A Landau-level droplet of four spin-polarized fermions at L = 21 with Gaussian repulsion: bounds from smaller clusters

Four spin-polarized fermions in the plane are restricted to one Landau level, with orbitals of angular momentum 0, 1, 2, … and total angular momentum L = 21, which leaves 54 states. A pair of relative angular momentum m (odd) has the energy V_m = (3/4)^m, as for a Gaussian potential in the lowest level. Bound the least interaction energy E.

Bounds are rounded outwards (lower ones down, upper ones up), the certificate's constant down, and the first term of each S(x) up. Gaps come from the printed numbers.

The energy is Σ V_m n_m, where n_m ≥ 0 is the mean number of pairs with that m, so conditions on the n_m bound it from below. The m of the 6 pairs sum to 4/2 times the part of L that isn't in the centre of mass, so Σ m n_m ≤ 4·21/2 = 42, a mean m ≤ 7. The optimum, on the convex hull of V_m, is n₇ = 6, with V₇ ≈ 0.1335, so E ≥ 6·0.1335 → 0.80.

The guiding-centre structure factor at wave number √x is a mean square. Averaged over directions, that says S(x) = 2 exp(x/2) + Σ n_m L_m(x) ≥ 0, with Laguerre's L_m. With the first term rounded up, that optimum has S(0.5) ≈ 2.57 + 6·(−0.518) ≈ −0.5. Imposing it at 19 points up to x = 5 gives 0.97, at n₅ ≈ 3.44, n₉ ≈ 1.68 and n₁₁ ≈ 0.879 (rounded afterwards). The rounded certificate is V_m ≥ 0.5887 − 0.04 m + 0.34 L_m(0.5) for m = 1, 3, …, 21, so E ≥ 6·0.5887 − 0.04·42 − 0.34·2.57 ≥ 0.97.

Clusters give another bound. Let e_k(M) be the least energy of k particles with angular momentum M. Any k of the four have the same energy per pair as the whole, and a mean internal M ≤ 21(k − 1)/3, so the lower convex hull of e_k over all M ≤ 21 bounds that energy. Only M near the mean are listed, but the hull also takes in the others, bounded by diagonalization or by the hull for k − 1.
k = 3, mean M ≤ 14: for M = 9 to 19, e₃ ≥ 0.9, 0.9, 0.8222, 0.6023, 0.6023, 0.578, 0.4027, 0.4027, 0.4027, 0.2693, 0.2693. The hull rests on M = 12 and 15, so E ≥ (6/3)·[(1/3)·0.6023 + (2/3)·0.4027] ≥ 0.93.

From above, the best single configuration, in the orbitals 0, 6, 7, 8, has n₁, n₃, …, n₁₅ ≈ 0.52, 1.85, 1.25, 0.42, 0.39, 0.47, 0.71, 0.39 and, from all its unrounded n_m, E ≤ 1.60. Diagonalization gives 0.13, 1.84, 0.48, 1.09, 1.10, 0.77, 0.42, 0.14 and E ≤ 1.27.
bound | largest matrix | E ≥ | gap/1.27 | time
pairs | 1 | 0.80 | 37% | –
pairs and S(x) | 1 | 0.97 | 24% | 3 ms
k = 3 | 30 | 0.93 | 27% | 30 ms

For L = 18 to 23, the best of these methods, rerun at each L, put E in [1.23, 1.43], [1.14, 1.43], [1.05, 1.37], [0.97, 1.27], [0.89, 1.07], [0.81, 1.07].